From DQG towards DQG+T1+T2, one inequality at a time: triacetylene (C₆H₂) with C2–C3 at 2.3 Å, (8e, 8o)

The model geometry is linear, with these bond lengths in Å: C1–C2, C5–C6 1.21; C2–C3, C4–C5 1.35; C3–C4 1.22; C1–H1, C6–H2 1.05. From there C2–C3 is set to 2.3 Å, the pieces moving rigidly. H is the Coulomb Hamiltonian of 8 electrons in the 8 natural orbitals of a ¹A₁ CASSCF/6-31G solution, with 15 inner orbitals (11 a₁, 2 b₁, 2 b₂) kept full. This finite model is defined by its integrals in double precision, and its lower bounds say nothing about the continuum.

Orbitals (C2v labels; main atomic weights):
1 (a₁): σ(C3–C4); C3 2s 32%, C4 2p 30%, C4 2s 20%
2 (b₁), 3 (b₂): π(C3–C4); C3 2p 50%, C4 2p 48%
4 (a₁): σ(C2–C3); C2 2p 33%, C3 2p 30%, C3 2s 19%
5 (a₁): σ*(C2–C3); C2 2p 27%, C3 2p 25%, C3 2s 24%
6 (b₁), 7 (b₂): π*(C3–C4); C3 2p 50%, C4 2p 45%
8 (a₁): σ*(C3–C4); C4 2s 41%, C3 2p 25%, C3 2s 21%

The determinant Φ with occupations |22220000⟩ lies at −227.8715 hartree. E is H's lowest singlet eigenvalue, in millihartree (mEh) from there, and −E will be called the correlation energy. Starting from the DQG lower bound, how much does each short violated inequality of type T1 or T2 buy?

Energy bounds are rounded outwards (lower ones down, upper ones up). The gaps and percentages that follow come from the printed numbers.

⟨H⟩ is linear in the one- and two-electron density matrices (the moments), so its minimum under conditions that every state obeys is a lower bound, here certified in interval arithmetic. The minimizing moments are called the optimum. With annihilators a, occupations n = a†a and their total N, ⟨B†B⟩ ≥ 0 for any linear combination B of monomials aa (D), a†a† (Q) or a†a (G). For aaa (T1) or a†aa (T2), the three-electron terms cancel in ⟨B†B + BB†⟩ ≥ 0. The moments are spin-invariant, and obey the sum rules ⟨X(N − 8)⟩ = ⟨XS_z⟩ = 0 for X = 1 or a†a.

Full CI (492 ¹A₁ functions) gives a state Ψ with the leading weights |22220000⟩ 0.826, |22202000⟩ 0.082, |21120110⟩ 0.018, |20220200⟩ 0.016, |22020020⟩ 0.016, |21211100⟩ 0.0071 and occupations 1.979, 1.923, 1.923, 1.803, 0.201, 0.076, 0.076, 0.018. Ψ proves E ≤ −183.682 and is numerically exact, so a lower bound's gap to that is its own slack. DQG gives E ≥ −205.4, a gap of 12% of the correlation energy, and DQG+T1+T2 gives E ≥ −185.124 (0.79%, in 2.0 s). Each step below finds a few monomials that expose a violation in the last optimum, imposes the condition on all their combinations (a small block of its matrix), and minimizes again. Progress is given as a share of the way from DQG to DQG+T1+T2. Moments are uncertified, and those of the DQG optimum include the occupations 1.975, 1.889, 1.889, 1.792, 0.252, 0.090, 0.090, 0.023.

Step 1. The optimum violates T1 on orbitals 4 [σ(C2–C3)] and 5 [σ*(C2–C3)]. For B = a₅↓a₅↑a₄↑ (braces are anticommutators), {B†, B} = n₄↑n₅↑n₅↓ + (1−n₄↑)(1−n₅↑)(1−n₅↓) = 1 − n₄↑ − n₅↑ − n₅↓ + n₄↑n₅↑ + n₄↑n₅↓ + n₅↑n₅↓ has the mean 0.002 in Ψ, but −0.005 in that optimum. Then E ≥ −205.2, up by 0.2, and 1.0% of the way.

Step 2. The optimum violates T2 on orbitals 3 [π(C3–C4)] and 6, 7 [π*(C3–C4)]. Take B₁ = a†₆↓a₇↑a₃↓ and B₂ = a†₆↑a₇↑a₃↑.
rounded mean of | Ψ | after step 1
{B₁†, B₁} = n₃↓(1−n₆↓)n₇↑ + (1−n₃↓)n₆↓(1−n₇↑) = n₆↓ − n₃↓n₆↓ + n₃↓n₇↑ − n₆↓n₇↑ | 0.009 | 0.002
{B₂†, B₂} = n₃↑(1−n₆↑)n₇↑ + (1−n₃↑)n₆↑(1−n₇↑) | 0.007 | 0.001
{B₁†, B₂} = −[n₇↑ + (1−n₇↑)]a†₃↓a†₆↑a₆↓a₃↑ = −a†₃↓a†₆↑a₆↓a₃↑ | −0.003 | −0.006
In the last column the cross term's size exceeds the Cauchy–Schwarz limit √(0.002×0.001) = 0.001. For B = B₁ + B₂, ⟨B†B + BB†⟩ = 0.002 + 0.001 − 2×0.006 = −0.009, against 0.010 in Ψ. Then E ≥ −205.0, up by 0.2, and 2.0% of the way.

Step 3. The optimum violates T1 on orbitals 2 [π(C3–C4)] and 6 [π*(C3–C4)]. For B = a₆↑a₂↓a₂↑, {B†, B} = n₂↑n₂↓n₆↑ + (1−n₂↑)(1−n₂↓)(1−n₆↑) = 1 − n₂↑ − n₂↓ − n₆↑ + n₂↑n₂↓ + n₂↑n₆↑ + n₂↓n₆↑ has the mean 0.002 in Ψ, but −0.005 in that optimum. Then E ≥ −205.0, with no visible gain.

Step 4. The optimum violates T1 on orbitals 4 [σ(C2–C3)], 5 [σ*(C2–C3)] and 7 [π*(C3–C4)]. For B = a₇↑a₅↑a₄↑, {B†, B} = n₄↑n₅↑n₇↑ + (1−n₄↑)(1−n₅↑)(1−n₇↑) = 1 − n₄↑ − n₅↑ − n₇↑ + n₄↑n₅↑ + n₄↑n₇↑ + n₅↑n₇↑ has the mean 0.003 in Ψ, but −0.004 in that optimum. Then E ≥ −204.9, up by 0.1, and 2.5% of the way.

Step 5. The optimum violates T1 on orbitals 3 [π(C3–C4)] and 7 [π*(C3–C4)]. For B = a₇↑a₃↓a₃↑, {B†, B} = n₃↑n₃↓n₇↑ + (1−n₃↑)(1−n₃↓)(1−n₇↑) = 1 − n₃↑ − n₃↓ − n₇↑ + n₃↑n₃↓ + n₃↑n₇↑ + n₃↓n₇↑ has the mean 0.002 in Ψ, but −0.005 in that optimum. Then E ≥ −204.8, up by 0.1, and 3.0% of the way.

Step 6. The optimum violates T2 on orbitals 2, 3 [π(C3–C4)], 4 [σ(C2–C3)], 5 [σ*(C2–C3)] and 6, 7 [π*(C3–C4)]. Take B₁ = a†₃↓a₇↑a₄↑, B₂ = a†₂↓a₆↑a₄↑ and B₃ = a†₄↓a₅↑a₄↑.
rounded mean of | Ψ | after step 5
{B₁†, B₁} = (1−n₃↓)n₄↑n₇↑ + n₃↓(1−n₄↑)(1−n₇↑) = n₃↓ − n₃↓n₄↑ − n₃↓n₇↑ + n₄↑n₇↑ | 0.1091 | 0.1089
{B₂†, B₂} = (1−n₂↓)n₄↑n₆↑ + n₂↓(1−n₄↑)(1−n₆↑) | 0.1091 | 0.1086
{B₃†, B₃} = n₄↑(1−n₄↓)n₅↑ + (1−n₄↑)n₄↓(1−n₅↑) | 0.0098 | 0.0082
{B₁†, B₂} = −[n₄↑ + (1−n₄↑)]a†₂↓a†₇↑a₆↑a₃↓ = −a†₂↓a†₇↑a₆↑a₃↓ | 0.0130 | 0.0177
{B₁†, B₃} = −[n₄↑ + (1−n₄↑)]a†₄↓a†₇↑a₅↑a₃↓ = −a†₄↓a†₇↑a₅↑a₃↓ | 0.0215 | 0.0306
{B₂†, B₃} = −[n₄↑ + (1−n₄↑)]a†₄↓a†₆↑a₅↑a₂↓ = −a†₄↓a†₆↑a₅↑a₂↓ | 0.0215 | 0.0316
For B = B₁ + B₂ − 3B₃, the last column gives ⟨B†B + BB†⟩ = 0.1089 + 0.1086 + 9×0.0082 + 2×0.0177 − 6×0.0306 − 6×0.0316 = −0.0465, against 0.0744 in Ψ. Then E ≥ −204.2, up by 0.6, and 5.9% of the way.

Step 7. The optimum violates T1 on orbitals 4 [σ(C2–C3)] and 5 [σ*(C2–C3)]. Take B₁ = a₅↑a₄↓a₄↑ and B₂ = a₅↓a₅↑a₄↑.
rounded mean of | Ψ | after step 6
{B₁†, B₁} = n₄↑n₄↓n₅↑ + (1−n₄↑)(1−n₄↓)(1−n₅↑) = 1 − n₄↑ − n₄↓ − n₅↑ + n₄↑n₄↓ + n₄↑n₅↑ + n₄↓n₅↑ | 0.004 | 0.015
{B₂†, B₂} = n₄↑n₅↑n₅↓ + (1−n₄↑)(1−n₅↑)(1−n₅↓) | 0.002 | 0.001
{B₁†, B₂} = −[n₄↑n₅↑ − (1−n₄↑)(1−n₅↑)]a†₄↓a₅↓ = (1 − n₄↑ − n₅↑)a†₄↓a₅↓ | 0.001 | 0.009
In the last column the cross term's size exceeds the Cauchy–Schwarz limit √(0.015×0.001) = 0.004. For B = B₁ − 2B₂, ⟨B†B + BB†⟩ = 0.015 + 4×0.001 − 4×0.009 = −0.017, against 0.008 in Ψ. Then E ≥ −203.9, up by 0.3, and 7.4% of the way.

Step 8. The optimum violates T1 on orbitals 1 [σ(C3–C4)], 4 [σ(C2–C3)], 5 [σ*(C2–C3)] and 8 [σ*(C3–C4)]. Take B₁ = a₈↑a₅↓a₄↑ and B₂ = a₈↑a₅↓a₁↑.
rounded mean of | Ψ | after step 7
{B₁†, B₁} = n₄↑n₅↓n₈↑ + (1−n₄↑)(1−n₅↓)(1−n₈↑) = 1 − n₄↑ − n₅↓ − n₈↑ + n₄↑n₅↓ + n₄↑n₈↑ + n₅↓n₈↑ | 0.0040 | 0.0023
{B₂†, B₂} = n₁↑n₅↓n₈↑ + (1−n₁↑)(1−n₅↓)(1−n₈↑) | 0.0036 | 0.0020
{B₁†, B₂} = [n₅↓n₈↑ − (1−n₅↓)(1−n₈↑)]a†₄↑a₁↑ = −(1 − n₅↓ − n₈↑)a†₄↑a₁↑ | −0.0022 | −0.0041
In the last column the cross term's size exceeds the Cauchy–Schwarz limit √(0.0023×0.0020) = 0.0021. For B = B₁ + B₂, ⟨B†B + BB†⟩ = 0.0023 + 0.0020 − 2×0.0041 = −0.0039, against 0.0032 in Ψ. Then E ≥ −203.8, up by 0.1, and 7.9% of the way.

Some later steps, taken in the same way:
step | type | the block's lowest eigenvalue | E ≥ | of the way | gap over −E
10 | T1 | −0.0016 | −203.8 | 7.9% | 11%
15 | T2 | −0.0011 | −203.6 | 8.9% | 11%
20 | T2 | −0.0014 | −203.1 | 11% | 11%
30 | T2 | −0.0011 | −202.6 | 14% | 10%
40 | T1 | −0.0012 | −202.3 | 15% | 10%

At step 10, withdrawing the block of step 1, 2, 3, 4, 5, 6, 7 or 8 would cost under 0.1, under 0.1, under 0.1, under 0.1, under 0.1, 0.5, 0.3 or 0.1 mEh. After step 40, the whole matrices still have an eigenvalue of −0.012 in T1 and −0.014 in T2.